Extending a lower bound as orbitals are added: H₅⁻ on a cubic lattice with spacing 1.30 Å

H₅⁻, on the sites (0,0,0), (0,1,0), (0,1,1), (1,0,0), (1,1,1) of a cubic lattice with spacing 1.30 Å. We keep all 6 electrons, in 5 localized RHF/6-31G orbitals. Filled in the mean field: 1 = σ(H1–H2–H3), 2 = σ(H1–H4), 3 = σ(H3–H5). Empty: 4 = σ*(H2–H1–H4), 5 = σ*(H2–H3–H5).

Let a_p and b_p remove an up and a down electron from orbital p, and E_pq = a_p†a_q + b_p†b_q. Then H = Σ h_pq E_pq + ½ Σ (pq|rs) (E_pq E_rs − δ_qr E_ps) is defined by these rounded integrals, with h_pq = h_qp and (pq|rs) = (qp|rs) = (rs|pq). Any others are set to zero. That can drop small repulsion integrals, apart from their mean field, which we add to h. With that and the rounding, this H is only a model of the active space. Energies are in millihartree.
h11 = −1884, h22 = −1713, h33 = −1713, h44 = −1458, h55 = −1458, h12 = −114, h13 = −114, h14 = −19, h15 = −19, h23 = 3, h24 = 14, h25 = −9, h34 = −9, h35 = 14, h45 = −29
(11|11) = 486, (11|22) = 311, (11|33) = 311, (11|44) = 399, (11|55) = 399, (22|22) = 471, (22|33) = 276, (22|44) = 429, (22|55) = 289, (33|33) = 471, (33|44) = 289, (33|55) = 429, (44|44) = 489, (44|55) = 319, (55|55) = 489
(12|12) = 31, (13|13) = 31, (14|14) = 81, (15|15) = 81, (23|23) = 22, (24|24) = 105, (25|25) = 33, (34|34) = 33, (35|35) = 105, (45|45) = 43
(11|14) = 48, (11|15) = 48, (11|23) = −28, (11|24) = −54, (11|25) = 12, (11|34) = 12, (11|35) = −54, (11|45) = 62, (22|12) = 35, (22|13) = −16, (22|14) = −45, (22|15) = 12, (22|23) = 11, (22|24) = 50, (22|25) = −54, (22|34) = 42, (22|45) = −28, (33|12) = −16, (33|13) = 35, (33|14) = 12, (33|15) = −45, (33|23) = 11, (33|25) = 42, (33|34) = −54, (33|35) = 50, (33|45) = −28, (44|12) = 50, (44|13) = −27, (44|14) = −39, (44|15) = 43, (44|23) = −12, (44|24) = −31, (44|25) = −36, (44|34) = 47, (44|45) = 11, (55|12) = −27, (55|13) = 50, (55|14) = 43, (55|15) = −39, (55|23) = −12, (55|25) = 47, (55|34) = −36, (55|35) = −31, (55|45) = 11
(12|13) = −20, (12|14) = −34, (12|15) = 12, (12|24) = −27, (12|25) = −12, (12|34) = 19, (13|14) = 12, (13|15) = −34, (13|25) = 19, (13|34) = −12, (13|35) = −27, (14|15) = 35, (14|24) = 21, (14|34) = −27, (14|45) = 30, (15|25) = −27, (15|35) = 21, (15|45) = 30, (23|24) = 32, (23|25) = −10, (23|34) = −10, (23|35) = 32, (23|45) = −15, (24|25) = −26, (24|45) = −33, (25|34) = −18, (34|35) = −26, (35|45) = −33

We have numbered the empty orbitals roughly in order of falling occupation, from a preliminary diagonalization of the whole active space. We begin with orbitals 1 to 4, dropping every term of H that has another, and then bring back orbital 5. H, E₀, the operators and the sums over orbitals always refer to the orbitals kept so far.

E₀ is the lowest energy of this finite-basis H for 6 electrons with total spin 0. ⟨H⟩ is linear in the moments γ_pq = ⟨E_pq⟩ and Γ(pq|rs) = ⟨E_pq E_rs⟩ − δ_qr γ_ps, the spin-free one- and two-electron reduced density matrices (RDMs). As H is real, we can take the state to be real, with γ_pq = γ_qp and Γ(pq|rs) = Γ(rs|pq) = Γ(qp|sr). Minimizing ⟨H⟩ over all values of the moments that meet a chosen set of necessary conditions is a semidefinite program, and gives a lower bound (the variational 2-RDM method, or bootstrap).

Our operators are the excitations E_pq, the triplet excitations M_pq = √6 b_p†a_q, the singlet pairs S_pq = b_q a_p + b_p a_q, the triplet pairs T_pq = √6 a_q a_p, the hole pairs S† and T†, and c_p = √2 a_p and c†. The square roots only clear fractions. Averaging a state over all directions of its spin leaves γ and Γ unchanged, so we always do so, for trial states too. Then γ and Γ determine the averages of our operators' products. Normal ordering gives
⟨E_pq†E_rs⟩ = δ_pr γ_qs + Γ(qp|rs)
⟨M_pq†M_rs⟩ = 3δ_pr γ_qs − Γ(qp|rs) − 2Γ(qs|rp)
⟨S_pq†S_rs⟩ = Γ(pr|qs) + Γ(ps|qr)
For holes, add 2δ_pq w_rs + 2δ_rs w_pq − δ_ps w_rq − δ_rq w_ps to each Γ(pq|rs), where w = δ − γ.

The N-representability conditions that we impose are:
- Sum rules, two for the number of electrons and one for the total spin: Σ γ_pp = 6, Σ_r Γ(pq|rr) = 5γ_pq and Σ_r Γ(pr|rq) = −γ_pq.
- Box bounds: 0 ≤ γ_pp ≤ 2, 0 ≤ Γ(pp|qq) ≤ 4, and any other γ is within ±1 and Γ within ±2.
- ⟨A†A⟩ ≥ 0 for each single operator A above.
- The square O†O has ⟨O†O⟩ ≥ 0 for every real combination O of the operators in a chosen basis, so that their moment matrix ⟨A†B⟩ is positive semidefinite. It has a block for each type of operator, and the constant 1 counts as type E. Complete blocks give the P (S, T), Q (S†, T†) and G (E, M) conditions. With only two holes, as at the start, Q alone would already be exact.

This H is small enough to diagonalize, so we do that first. To make a trial state, we take the main kets of the exact lowest state, and optimize and round their amplitudes. This trial state, which we don't normalize, gives an upper bound. In its kets, pq creates the singlet pair a_p†b_q† + a_q†b_p†, and pp creates a_p†b_p†.
ψ = 100|11 22 33⟩ − 12|11 33 44⟩ − 8|22 33 44⟩ − 4|13 22 44⟩ − 3|11 22 44⟩ − |11 24 33⟩ + |12 33 44⟩
Its energy is U ≈ −5790.950, and its correlation energy, counted from its first ket, is 23. The orbitals hold 1.98, 1.97, 2.00 and 0.05 electrons. By the gap we mean U minus the lower bound, and by a gain or loss a rise or fall of the lower bound. We also solve with complete blocks beforehand, and use that bound and E₀ to judge our progress and decide when to stop.

We start with the operators that come nearest to annihilating ψ, those whose ⟨A†A⟩ in ψ is under 0.7 times its average over all states with this number and spin:
Block E: all but the constant, E11, E22, E33, E41, E42 and E43
Block M: all but M41, M42 and M43
Block S: S14, S24, S34, S44
Block S†: all but S44†
Block T: T14, T24, T34
Block c: c4
Block c†: all but c4†
The bound is then −6404.

At each step we look for single operators or small groups that would rule out the current minimizer, and shortlist them, mainly by cheap estimates that use ψ. We try each candidate by solving again, and keep the one that raises the bound most per operator. Those that we show or work through are picked afterwards: the winner, and a sample that favours large gains and violations. Choices are made before rounding, and ties or very near ties are broken arbitrarily. Gains, losses and computed bounds follow from the rounded gaps, so a very small gain or loss shows as zero. Moments, matrix entries, weights and other diagnostics are each rounded from unrounded values, so they can disagree in the last digits, or show as zero when small. Numbers are computed in floating point unless they are called proved. Proved bounds are rounded outwards, and the windows between them come from the printed numbers, as do percentages. By the minimizer we mean the optimal moments, taken near their analytic centre if they aren't unique.

The dual solution is a certificate: it writes ⟨H⟩ as the bound plus nonnegative terms, such as weighted squares. A term's slack is its value in ψ, so the slacks add up to the gap and show where the bound, or ψ, falls short. In a tight certificate, an operator's square can therefore have a large weight only if the operator nearly annihilates ψ. A certificate's split into squares isn't unique, so squares that we quote in different places can come from different splits.

Step 1. The gap is 613. We try 28 candidates, and show 10.
Slack in each block or other part of the certificate, leaving out any that rounds to zero: box bounds 594, single operators 6, E 3, M 3, S 1, S† 6.
Terms with most slack, taking at most one from each block: 105(2 + Γ(24|24)) has 185; 81(2 + Γ(14|14)) has 149.
(a) The minimizer has Γ(14|24) = −2 (−0.02 in ψ; coefficient 42 in ⟨H⟩, counting every term with this moment) and Γ(14|14) = −2 (−0.16 in ψ; coefficient 81 in ⟨H⟩). For A = S11†, B = S12† and C = S44†,
⟨A†A⟩ = 4 − 4γ11 + 2Γ(11|11) = 0
⟨A†B⟩ = −2γ12 + 2Γ(11|12) = 0, ⟨B†B⟩ = 2 − γ11 − γ22 + Γ(11|22) + Γ(12|21) = 0
⟨A†C⟩ = 2Γ(14|14) = −4, ⟨B†C⟩ = 2Γ(14|24) = −4, ⟨C†C⟩ = 4 − 4γ44 + 2Γ(44|44) = 4
So O = A + B + C has ⟨O†O⟩ = −12, against 3.2 in ψ.
Adding S44† would constrain Γ(24|24), Γ(14|14), Γ(14|34), Γ(14|24) and 3 more, whose box-bound terms have slack 185 + 149 + 104 + 83 + 66 = 587. It gains 613.
(b) The minimizer has Γ(14|24) = −2 (−0.02 in ψ; coefficient 42 in ⟨H⟩) and Γ(14|14) = −2 (−0.16 in ψ; coefficient 81 in ⟨H⟩). For A = M14, B = M24 and C = M41,
⟨A†A⟩ = 3γ44 − 2Γ(11|44) − Γ(14|41) = 0
⟨A†B⟩ = −2Γ(12|44) − Γ(14|42) = 0, ⟨B†B⟩ = 3γ44 − 2Γ(22|44) − Γ(24|42) = 0
⟨A†C⟩ = −3Γ(14|14) = 6, ⟨B†C⟩ = −3Γ(14|24) = 6, ⟨C†C⟩ = 3γ11 − 2Γ(11|44) − Γ(14|41) = 6
So O = A + B − C has ⟨O†O⟩ = −18, against 5.0 in ψ.
Adding M41 would constrain Γ(14|14), Γ(14|34), Γ(14|24), Γ(14|33) and 3 more, whose box-bound terms have slack 149 + 104 + 83 + 1 + 3 = 340. It gains 346.
Gains from other candidates: E11 → 6; E41 → 335; S12, S13 and S22 → 387; S22 → 193; T13 → 6; c1 → 4; c1 and c3 → 6; c4† → 6.
We keep S44†, which puts a singlet pair into σ*(H2–H1–H4). To see why S22† and S44† go together, note that S22†|11 33 44⟩ = S44†|11 22 33⟩. These kets have amplitudes −12 and 100 in ψ, so they cancel in S22† + 0.12 S44†. Its square averages to 0 in ψ, against 0.056 for S22† alone. The new certificate has S44† in the square of S22† + 0.77 S11† − 0.51 S13† + 0.22 S44† + …, with weight 119, and its cross terms with S44† supply all of the coefficient 105 of Γ(24|24) in ⟨H⟩.

With 1 operator added, the gap is 0.183. We stop here, and accept this gap against the 0.175 that complete blocks would leave. We try removing each operator in turn, and drop 18 that add little. We keep these, with a gap of 0.186:
Complete blocks: S†
Block E: E12, E14, E21, E32, E34
Block M: all but M33, M41, M42, M43 and M44

The sum-of-squares certificate for the conditions that we chose, rounded to rational numbers and verified in exact arithmetic, proves E₀ ≥ −5791.136.

With the trial state, we have proved −5791.136 ≤ E₀ ≤ −5790.950, a window of 0.186, or 0.81% of ψ's correlation energy. Our earlier diagonalization gave E₀ ≈ −5791.125, so the lower bound is off by 0.011 and the upper by 0.175.

Now bring back orbital 5, σ*(H2–H3–H5). That can lower E₀, so the last lower bound need not hold.

As before, we first diagonalize H, solve with complete blocks, and make a trial state:
ψ = 200|11 22 33⟩ − 24|11 22 55⟩ − 24|11 33 44⟩ − 16|22 33 44⟩ − 16|22 33 55⟩ − 10|22 33 45⟩ − 8|12 33 55⟩ − 8|13 22 44⟩ + 7|11 22 45⟩ + 7|11 33 45⟩ − 6|11 22 44⟩ − 6|11 33 55⟩ + 5|11 25 34⟩ + 3|11 44 55⟩ + 3|12 33 44⟩ + 3|13 22 55⟩ + 3|22 44 55⟩ + 3|33 44 55⟩ + |14 22 35⟩ + |15 24 33⟩
Its energy is U ≈ −5823.257, and its correlation energy, counted from its first ket, is 55. The orbitals hold 1.96, 1.96, 1.96, 0.06 and 0.06 electrons.

With the basis that we have, the bound is −12446.

No operator in the basis acts on the new orbital yet. So for as long as box bounds account for over 30% of the gap, we try whole classes of operators that do, and keep the class that gains most per operator if it closes at least a fifth of the gap. The gap is 6623.
Terms with most slack: 140(2 − Γ(22|25)) has 281; 130(2 + Γ(33|35)) has 259; 117(2 + Γ(11|15)) has 234.
The off-diagonal moments that lower the minimizer's energy most, relative to ψ, are Γ(11|45) = −2 (−0.04 in ψ; coefficient 124 in ⟨H⟩), Γ(11|24) = 2 (0.00 in ψ; coefficient −108 in ⟨H⟩), Γ(11|35) = 2 (0.00 in ψ; coefficient −108 in ⟨H⟩) and Γ(22|25) = 2 (0.00 in ψ; coefficient −108 in ⟨H⟩).
add | gain
E15, E25, E35, E45 | 985
E15, E25, E35, E45, E51, E52, E53, E54, E55 | 3092
E51, E52, E53, E54 | 806
M15, M25, M35, M45 | 3287
M15, M25, M35, M45, M51, M52, M53, M54, M55 | 5916
M51, M52, M53, M54 | 3275
S15, S25, S35, S45, S55 | 863
S15†, S25†, S35†, S45†, S55† | 5613
T15, T25, T35, T45 | 2
T15†, T25†, T35†, T45† | 223
We keep S15†, S25†, S35†, S45† and S55†.

The gap is 1010.
Slack by part: box bounds 752, single operators 9, E 2, M 18, S† 229.
Terms with most slack: 62(2 + Γ(13|35)) has 124; the square of S55† + 0.92 S44† − 0.78 S35† + 0.75 S45† + … with weight 19 has 121.
Off the diagonal, the energy is lowered most by Γ(11|35) = 2 (0.00 in ψ; coefficient −108 in ⟨H⟩), Γ(11|45) = −1.71 (−0.04 in ψ; coefficient 124 in ⟨H⟩), Γ(15|33) = 1.80 (0.00 in ψ; coefficient −90 in ⟨H⟩) and Γ(25|33) = −1.87 (0.00 in ψ; coefficient 84 in ⟨H⟩).
add | gain
E15, E25, E35, E45 | 391
E15, E25, E35, E45, E51, E52, E53, E54, E55 | 779
E51, E52, E53, E54 | 334
M15, M25, M35, M45 | 740
M15, M25, M35, M45, M51, M52, M53, M54, M55 | 908
M51, M52, M53, M54 | 527
S15, S25, S35, S45, S55 | 73
T15, T25, T35, T45 | 4
T15†, T25†, T35†, T45† | 9
We keep M15, M25, M35 and M45.

Step 1. The gap is 270.0. We try 36 candidates, and show 9.
Terms with most slack: the square of S15† − 0.68 S55† − 0.66 S33† − 0.58 S11† + … with weight 42 has 79; 21(2 − Γ(25|34)) has 40; 15(2 + Γ(24|35)) has 30.
(a) The minimizer has Γ(45|45) = −0.92 (0.02 in ψ; coefficient 43 in ⟨H⟩), Γ(44|55) = 0.48 (0.01 in ψ), γ44 = 0.31, γ55 = 0.45 and Γ(45|54) = −0.31. For O = M54 − 0.9 M45,
⟨O†O⟩ = [3γ44 − 2Γ(44|55) − Γ(45|54)] + 0.81[3γ55 − 2Γ(44|55) − Γ(45|54)] + 5.4Γ(45|45) = 0.28 + 0.57 − 4.97 = −4.12, against 0.38 in ψ.
Adding M54 gains 75.9.
(b) The minimizer has Γ(15|43) = −0.36 (0.00 in ψ; coefficient 0 in ⟨H⟩) and Γ(15|23) = 0.21 (0.00 in ψ; coefficient 0 in ⟨H⟩). For A = E15, B = E34 and C = E32,
⟨A†A⟩ = γ55 + Γ(15|51) = 0.25
⟨A†B⟩ = Γ(15|43) = −0.36, ⟨B†B⟩ = γ44 + Γ(34|43) = 0.34
⟨A†C⟩ = Γ(15|23) = 0.21, ⟨B†C⟩ = γ24 + Γ(23|34) = 0.14, ⟨C†C⟩ = γ22 + Γ(23|32) = 0.31
So O = A + 0.8B − 0.7C has ⟨O†O⟩ = −0.41, against 0.048 in ψ.
Adding E15 gains 3.9.
(c) The minimizer has Γ(25|34) = 2 (0.10 in ψ; coefficient −36 in ⟨H⟩), γ33 = 1.61, Γ(25|52) = −0.27 and Γ(34|43) = 0.04. For O = E25 − 0.7 E43,
⟨O†O⟩ = [γ55 + Γ(25|52)] + 0.49[γ33 + Γ(34|43)] − 1.4Γ(25|34) = 0.18 + 0.81 − 2.80 = −1.81, against 0.82 in ψ.
Adding E25 and E43 gains 53.8, and separately they gain 0.7 and 0.6.
Gains from other candidates: E54 → 7.0; M41 → 7.7; M44 → 25.6; M55 → 57.2; T23 and T45 → 36.0; T23† and T45† → 50.0.
We keep M54, which moves an electron from σ*(H2–H1–H4) to σ*(H2–H3–H5) and flips its spin. Since M54 takes an electron from the nearly empty σ*(H2–H1–H4), it nearly annihilates ψ, and its square averages to only 0.15 there. The new certificate has M54 in the square of M54 − 0.6 M14 + 0.53 M24 − 0.45 M15 + …, with weight 30, and its cross terms with M54 supply 72 of the coefficient 86 of Γ(15|44) in ⟨H⟩.

Step 2. The gap is 194.1. We try 36 candidates, and show 8.
(a) The minimizer has Γ(33|44) = 0.56 (0.10 in ψ) and Γ(22|55) = 0.52 (0.10 in ψ). For A = M25, B = M34, C = M14 and D = M41,
⟨A†A⟩ = 3γ55 − 2Γ(22|55) − Γ(25|52) = 0.218
⟨A†B⟩ = −2Γ(23|45) − Γ(25|43) = −0.158, ⟨B†B⟩ = 3γ44 − 2Γ(33|44) − Γ(34|43) = 0.214
⟨A†C⟩ = −2Γ(12|54) − Γ(14|52) = 0.130, ⟨B†C⟩ = −2Γ(13|44) − Γ(14|43) = −0.047, ⟨C†C⟩ = 3γ44 − 2Γ(11|44) − Γ(14|41) = 0.51
⟨A†D⟩ = −Γ(14|25) − 2Γ(15|24) = −0.04, ⟨B†D⟩ = −3Γ(14|34) = −0.53, ⟨C†D⟩ = −3Γ(14|14) = 1.05, ⟨D†D⟩ = 3γ11 − 2Γ(11|44) − Γ(14|41) = 4.72
So O = A + B − 0.6C + 0.3D has ⟨O†O⟩ = −0.10, against 0.32 in ψ.
Adding M41 gains 2.5.
(b) The minimizer has Γ(24|35) = −2 (−0.05 in ψ; coefficient 0 in ⟨H⟩), γ33 = 1.74, γ55 = 0.34, Γ(22|55) = 0.52, Γ(25|34) = 2, Γ(25|52) = −0.24, Γ(33|44) = 0.56 and Γ(34|43) = −0.25. For O = M25 − 0.4 M43,
⟨O†O⟩ = [3γ55 − 2Γ(22|55) − Γ(25|52)] + 0.16[3γ33 − 2Γ(33|44) − Γ(34|43)] + 0.8[2Γ(24|35) + Γ(25|34)] = 0.22 + 0.70 − 1.60 = −0.68, against 0.94 in ψ.
Adding M43 gains 38.6.
(c) The minimizer has γ22 = 1.80 and γ44 = 0.36. For O = E34 − 0.7 E52,
⟨O†O⟩ = [γ44 + Γ(34|43)] + 0.49[γ22 + Γ(25|52)] − 1.4Γ(25|34) = 0.11 + 0.76 − 2.80 = −1.93, against 0.82 in ψ.
Adding E52 gains 56.5.
Gains from other candidates: E15 → 3.1; E24 → 2.1; M55 → 35.9; T23 and T45 → 41.6; T23† and T45† → 50.5.
We keep E52, which moves an electron from σ(H1–H4) to σ*(H2–H3–H5). The new certificate has E52 in the square of E34 + 0.56 E12 − 0.45 E52 + 0.35 E21 + …, with weight 40, and its cross terms with E52 supply all of the coefficient −36 of Γ(25|34) in ⟨H⟩.

If a square averages to −v at the minimizer, forcing it up to zero should raise the bound by about kv²/2, where k is its stiffness. A new operator often gains more than that, since it allows other squares too. One extra solve gives the stiffness of every square: 1/k = gᵀ(∇²Φ)⁻¹g, where g is the gradient of that average with respect to the independent moments, and Φ = −μ Σ log det is the interior-point solver's barrier, summed over the blocks and scalar inequalities, at the central path's point with μ = gap/200. These estimates can be a poor guide, so we leave them out at steps where box bounds account for much of the gap.

Step 3. The gap is 137.6. We try 34 candidates, and show 11.
Terms with most slack: the square of S22† + 0.87 S33† + 0.81 S11† − 0.74 S14† + … with weight 27 has 43; the square of E34 + 0.61 E12 − 0.45 E52 + 0.33 E21 + … with weight 39 has 14.
(a) The minimizer has Γ(34|44) = −0.28 (0.00 in ψ; coefficient 94 in ⟨H⟩), Γ(44|44) = 0.30 (0.05 in ψ), Γ(33|44) = 0.43 (0.10 in ψ), γ44 = 0.37 and Γ(34|43) = −0.04. For O = M44 − 0.9 M34,
⟨O†O⟩ = [3γ44 − 3Γ(44|44)] + 0.81[3γ44 − 2Γ(33|44) − Γ(34|43)] + 5.4Γ(34|44) = 0.21 + 0.23 − 1.51 = −1.07, against 0.05 in ψ.
Adding M44 would give the enlarged matrix the lowest eigenvalue −1.1, whose eigenvector's square has stiffness 24, which suggests a gain of 15. It gains 33.4.
(b) The minimizer has Γ(24|45) = 0.34 (0.00 in ψ; coefficient −66 in ⟨H⟩) and Γ(45|54) = −0.36 (0.01 in ψ; coefficient 43 in ⟨H⟩). For A = M25, B = M44 and C = M55,
⟨A†A⟩ = 3γ55 − 2Γ(22|55) − Γ(25|52) = 0.22
⟨A†B⟩ = −2Γ(24|45) − Γ(25|44) = −0.71, ⟨B†B⟩ = 3γ44 − 3Γ(44|44) = 0.19
⟨A†C⟩ = −3Γ(25|55) = 0.63, ⟨B†C⟩ = −Γ(44|55) − 2Γ(45|54) = 0.36, ⟨C†C⟩ = 3γ55 − 3Γ(55|55) = 0
So O = A + 0.9B − 0.9C has ⟨O†O⟩ = −2.6, against 0.13 in ψ.
Adding M44 and M55 would give eigenvalue −1.7 and stiffness 16, so we expect 23. They gain 57.5, and separately they gain 33.4 and 40.6.
(c) The minimizer has Γ(45|54) = −0.36 (0.01 in ψ; coefficient 43 in ⟨H⟩) and Γ(24|45) = 0.34 (0.00 in ψ; coefficient −66 in ⟨H⟩). For A = S45, B = S35 and C = S24,
⟨A†A⟩ = Γ(44|55) + Γ(45|54) = 0
⟨A†B⟩ = Γ(34|55) + Γ(35|54) = 0.35, ⟨B†B⟩ = Γ(33|55) + Γ(35|53) = 0.11
⟨A†C⟩ = Γ(24|45) + Γ(25|44) = 0.38, ⟨B†C⟩ = Γ(23|45) + Γ(25|43) = 0.04, ⟨C†C⟩ = Γ(22|44) + Γ(24|42) = 0.25
So O = A − 0.6B − 0.5C has ⟨O†O⟩ = −0.67, against 0.036 in ψ.
Adding S24, S35 and S45 would give eigenvalue −0.42 and stiffness 270, so we expect 24. They gain 20.3.
Gains from other candidates: E15 → 2.6; E24 → 2.2; E41 → 0.6; E45 → 7.3; E54 → 1.6; M51 → 2.0; M52 → 6.3; M55 → 40.6.
We keep M55, which flips the spin in σ*(H2–H3–H5). The new certificate has M55 in the square of M55 + 0.63 M11 + 0.61 M34 − 0.37 M25 + …, with weight 32, and its cross terms with M55 supply 70 of the coefficient 94 of Γ(25|55) in ⟨H⟩.

Step 4. The gap is 97.0. We try 34 candidates, and show 7.
Off the diagonal, the energy is lowered most by Γ(11|45) = −0.33 (−0.04 in ψ; coefficient 124 in ⟨H⟩), Γ(15|44) = −0.40 (0.00 in ψ; coefficient 86 in ⟨H⟩) and Γ(33|34) = 0.29 (0.00 in ψ; coefficient −108 in ⟨H⟩).
add | lowest eigenvector of the enlarged matrix | eigenvalue −v | eigenvector's square in ψ | k | kv²/2 | gain
E15, E44, E55 | 0.5 E15 + 0.5 E44 + 0.4 E34 − 0.4 E14 + … | −0.48 | 0.12 | 130 | 15 | 25.9
E24 | 0.6 E24 − 0.6 E14 + 0.5 E21 − 0.2 E52 + … | −0.23 | 0.10 | 190 | 5.0 | 7.4
E25 | 0.7 E14 + 0.5 E25 + 0.3 E52 − 0.3 E32 + … | −0.057 | 0.21 | 190 | 0.3 | 0.6
E45 | 0.6 E14 + 0.5 E45 − 0.4 E32 + 0.3 E52 + … | −0.082 | 0.21 | 350 | 1.2 | 1.3
M33 | 0.7 M33 + 0.4 M34 − 0.3 M31 − 0.3 M12 + … | −0.50 | 0.054 | 86 | 11 | 16.9
M44 | 0.7 M44 − 0.4 M34 + 0.3 M21 + 0.3 M12 + … | −0.56 | 0.053 | 45 | 7.1 | 16.9
T13†, T35† | 0.8 T35† + 0.6 T13† | −0.68 | 0.015 | 26 | 6.0 | 8.1
We keep M33, which flips the spin in σ(H3–H5).

Step 5. The gap is 80.1. We try 32 candidates, and show 8.
add | eigenvector | −v | in ψ | k | kv²/2 | gain
E15, E31, E44, E55 | 0.4 E15 + 0.4 E44 − 0.4 E14 − 0.4 E55 + … | −0.43 | 0.14 | 150 | 14 | 22.9
E15, E44, E55 | 0.5 E15 − 0.5 E14 + 0.4 E44 − 0.4 E55 + … | −0.37 | 0.14 | 180 | 12 | 17.0
E45 | 0.7 E14 + 0.5 E45 − 0.3 E21 − 0.3 E34 + … | −0.045 | 0.18 | 360 | 0.4 | 0.5
E54 | 0.7 E14 − 0.5 E54 + 0.4 E12 + 0.1 E52 + … | −0.11 | 0.075 | 120 | 0.7 | 1.2
M42 | 0.5 M15 + 0.5 M24 − 0.3 M35 − 0.2 M42 + … | −0.15 | 0.13 | 250 | 2.8 | 4.0
M43 | 0.6 M25 + 0.4 M15 − 0.3 M14 − 0.2 M43 + … | −0.25 | 0.28 | 10 | 0.3 | 3.5
T12†, T23†, T45† | 0.7 T12† + 0.7 T23† + 0.3 T45† | −0.47 | 0.38 | 50 | 5.5 | 7.3
T13†, T35† | 0.8 T35† + 0.6 T13† | −0.39 | 0.016 | 66 | 5.0 | 4.9
We keep E15, E31, E44 and E55. The new certificate has E44 in the square of E34 + 0.94 E44 − 0.88 E55 + 0.68 E15 + …, with weight 32, and its cross terms with E44 supply 41 of the coefficient 86 of Γ(15|44) in ⟨H⟩.

Step 6. The gap is 57.2. We try 28 candidates, and show 6.
Slack by part: E 10, M 20, S† 27.
Terms with most slack: the square of S11† + 0.95 S22† + 0.83 S33† + 0.44 S44† + … with weight 45 has 15; the square of M45 − 0.75 M54 − 0.7 M13 − 0.65 M33 + … with weight 15 has 7.
Off the diagonal, the energy is lowered most by Γ(24|24) = −0.36 (−0.23 in ψ; coefficient 105 in ⟨H⟩), γ12 = 0.05 (0.00 in ψ; coefficient −228 in ⟨H⟩) and Γ(22|25) = 0.09 (0.00 in ψ; coefficient −108 in ⟨H⟩).
add | eigenvector | −v | in ψ | k | kv²/2 | gain
E22, E33 | 0.4 E55 + 0.4 E33 − 0.4 E44 − 0.4 E22 + … | −0.17 | 0.023 | 260 | 3.8 | 6.6
E25 | 0.8 E25 − 0.4 E21 − 0.3 E44 + 0.2 E55 + … | −0.11 | 0.035 | 300 | 1.8 | 2.6
E41 | 0.7 E34 − 0.4 E14 + 0.4 E44 − 0.2 E41 + … | −0.030 | 0.051 | 1900 | 0.9 | 1.9
M41 | 0.6 M34 − 0.5 M15 − 0.4 M14 + 0.2 M41 + … | −0.12 | 0.10 | 390 | 2.8 | 3.0
M42 | 0.6 M24 + 0.6 M45 − 0.3 M25 − 0.2 M42 + … | −0.12 | 0.12 | 180 | 1.3 | 2.5
T14†, T24† | 0.8 T24† + 0.6 T14† | −0.16 | 0.014 | 240 | 3.1 | 3.5
We keep E22 and E33. Note that E22|11 22 33⟩ = E33|11 22 33⟩. So this ket of ψ is annihilated by E22 − E33. Its square averages to 0.14 in ψ, against 3.9 for E22 alone. The new certificate has E22 in the square of E44 − 0.89 E55 + 0.81 E34 + 0.74 E15 − 0.34 E33 + 0.32 E22 + …, with weight 29, and its cross terms with E22 supply 14 of the coefficient 24 of Γ(15|22) in ⟨H⟩.

Step 7. The gap is 50.6. We try 26 candidates, and show 9.
add | eigenvector | −v | in ψ | k | kv²/2 | gain
E35, E42, E45 | 0.7 E35 − 0.4 E45 − 0.3 E12 + 0.3 E21 + … | −0.19 | 0.11 | 140 | 2.5 | 5.1
E43 | 0.5 E34 − 0.5 E14 + 0.5 E44 + 0.1 E43 + … | −0.015 | 0.056 | 140 | <0.1 | 0.6
M41 | 0.6 M34 − 0.5 M14 − 0.4 M15 + 0.2 M41 + … | −0.10 | 0.090 | 320 | 1.6 | 1.4
M41, M51, M52 | 0.5 M15 − 0.5 M34 + 0.4 M14 − 0.4 M25 + … | −0.29 | 0.14 | 10 | 0.4 | 7.9
M42 | 0.7 M24 + 0.5 M45 − 0.3 M35 − 0.2 M42 + … | −0.13 | 0.092 | 150 | 1.3 | 1.7
M42, M52 | 0.6 M24 − 0.5 M34 − 0.4 M25 + 0.3 M15 + … | −0.21 | 0.13 | 140 | 3.1 | 4.0
M43 | 0.7 M25 − 0.5 M14 + 0.3 M34 − 0.2 M43 + … | −0.12 | 0.14 | 99 | 0.7 | 1.9
M52 | 0.7 M34 − 0.4 M22 − 0.4 M15 − 0.2 M52 + … | −0.13 | 0.17 | 150 | 1.3 | 2.1
T23†, T45† | T23† + 0.2 T45† | −0.12 | 0.092 | 250 | 1.8 | 2.4
We keep M41, M51 and M52.

Step 8. The gap is 42.7. We try 23 candidates, and show 9.
Terms with most slack: the square of S33† + 0.95 S22† + 0.71 S11† + 0.37 S44† + … with weight 48 has 8; the square of E34 + 0.65 E44 − 0.61 E55 − 0.42 E31 + … with weight 58 has 7.
Off the diagonal, the energy is lowered most by Γ(35|35) = −0.34 (−0.23 in ψ; coefficient 105 in ⟨H⟩), Γ(24|24) = −0.33 (−0.23 in ψ; coefficient 105 in ⟨H⟩) and Γ(25|34) = 0.38 (0.10 in ψ; coefficient −36 in ⟨H⟩).
add | eigenvector | −v | in ψ | k | kv²/2 | gain
1 | 0.4 E44 + 0.3 E34 − 0.3 E31 − 0.6 + … | −0.0084 | 0.025 | 15000 | 0.5 | 0.9
E11 | 0.4 E55 + 0.4 E31 − 0.4 E44 + 0.4 E11 + … | −0.027 | 0.050 | 860 | 0.3 | 0.9
E25 | 0.6 E25 + 0.4 E55 − 0.4 E44 + 0.4 E31 + … | −0.029 | 0.033 | 480 | 0.2 | 0.4
E41 | 0.6 E34 − 0.4 E14 + 0.4 E44 − 0.1 E41 + … | −0.019 | 0.053 | 3800 | 0.7 | 1.5
M42 | 0.7 M24 + 0.5 M45 − 0.3 M25 − 0.2 M42 + … | −0.11 | 0.072 | 220 | 1.3 | 2.0
M42, M53 | 0.6 M24 − 0.6 M35 + 0.4 M45 − 0.2 M54 + … | −0.17 | 0.12 | 79 | 1.1 | 4.5
M43, M53 | 0.6 M35 + 0.5 M14 − 0.4 M34 − 0.4 M25 + … | −0.19 | 0.13 | 110 | 2.0 | 4.3
M53 | 0.7 M35 + 0.4 M54 − 0.3 M34 − 0.2 M53 + … | −0.10 | 0.14 | 160 | 0.8 | 2.0
T23†, T45† | T23† + 0.1 T45† | −0.087 | 0.077 | 260 | 1.0 | 1.4
We keep M42 and M53. Note that M24|11 33 44⟩ = −M42|11 22 33⟩. These kets have amplitudes −24 and 200 in ψ, so they cancel in M24 − 0.12 M42. Its square averages to 0.012 in ψ, against 0.10 for M24 alone. The new certificate has M42 in the square of M24 + 0.4 M45 − 0.29 M25 − 0.19 M42 + …, with weight 27, and its cross terms with M42 supply 30 of the coefficient 105 of Γ(24|24) in ⟨H⟩.

In tables, O combines the new operators, and perhaps some already in the basis, so that its square has a negative average at the minimizer.

Steps 9 to 11, showing only what we keep:
step | gap | add | O | ⟨O†O⟩ | in ψ | gain
9 | 38.2 | M43 | M14 − 0.9 M25 − 0.4 M34 − 0.2 M41 + 0.2 M43 − 0.1 M51 | −0.093 | 0.21 | 3.1
10 | 35.1 | E24, E35, E42, E53 | E24 + E35 + 0.3 E42 + 0.3 E53 | −0.48 | 0.10 | 8.0
11 | 27.05 | E11, E45, E54 | E11 + E45 + E54 − 0.5 E22 − 0.5 E33 | −0.19 | 0.083 | 5.63

With 32 operators added, the gap is 21.42. We stop here to keep the program small. We try removing each operator in turn, but drop none.

The sum-of-squares certificate for the conditions that we chose, rounded to rational numbers and verified in exact arithmetic, proves E₀ ≥ −5844.68. These are some of its main squares:
weight | operator | slack
70 | S33† + 0.47 S13† + 0.31 S23† − 0.27 S15† + … | 1.3
60 | S11† + 0.69 S15† + 0.55 S14† − 0.26 S13† + … | 1.6
55 | M24 − 0.32 M11 + 0.26 M14 + 0.26 M54 + … | 1.1
44 | E55 − 0.97 E44 + 0.82 E31 − 0.71 E22 + … | 4.6
41 | M15 − 0.47 M25 + 0.37 M35 + 0.37 M14 + … | 1.2
Since S33† puts an electron into the nearly full σ(H3–H5), it nearly annihilates ψ, and its square averages to only 0.068 there.

With the trial state, we have proved −5844.68 ≤ E₀ ≤ −5823.25, a window of 21.43, or 39% of ψ's correlation energy. Our earlier diagonalization gave E₀ ≈ −5824.02, so the lower bound is off by 20.66 and the upper by 0.77.

Here is a summary, with the gaps that complete blocks would leave, alone and with the T1 and T2 conditions (⟨O†O + OO†⟩ ≥ 0 for every cubic O):
orbitals | operators kept | gap | with P, Q and G | with T1 and T2 too
4 | 26 | 0.186 | 0.175 | 0.175
5 | 58 | 21.42 | 7.15 | 0.791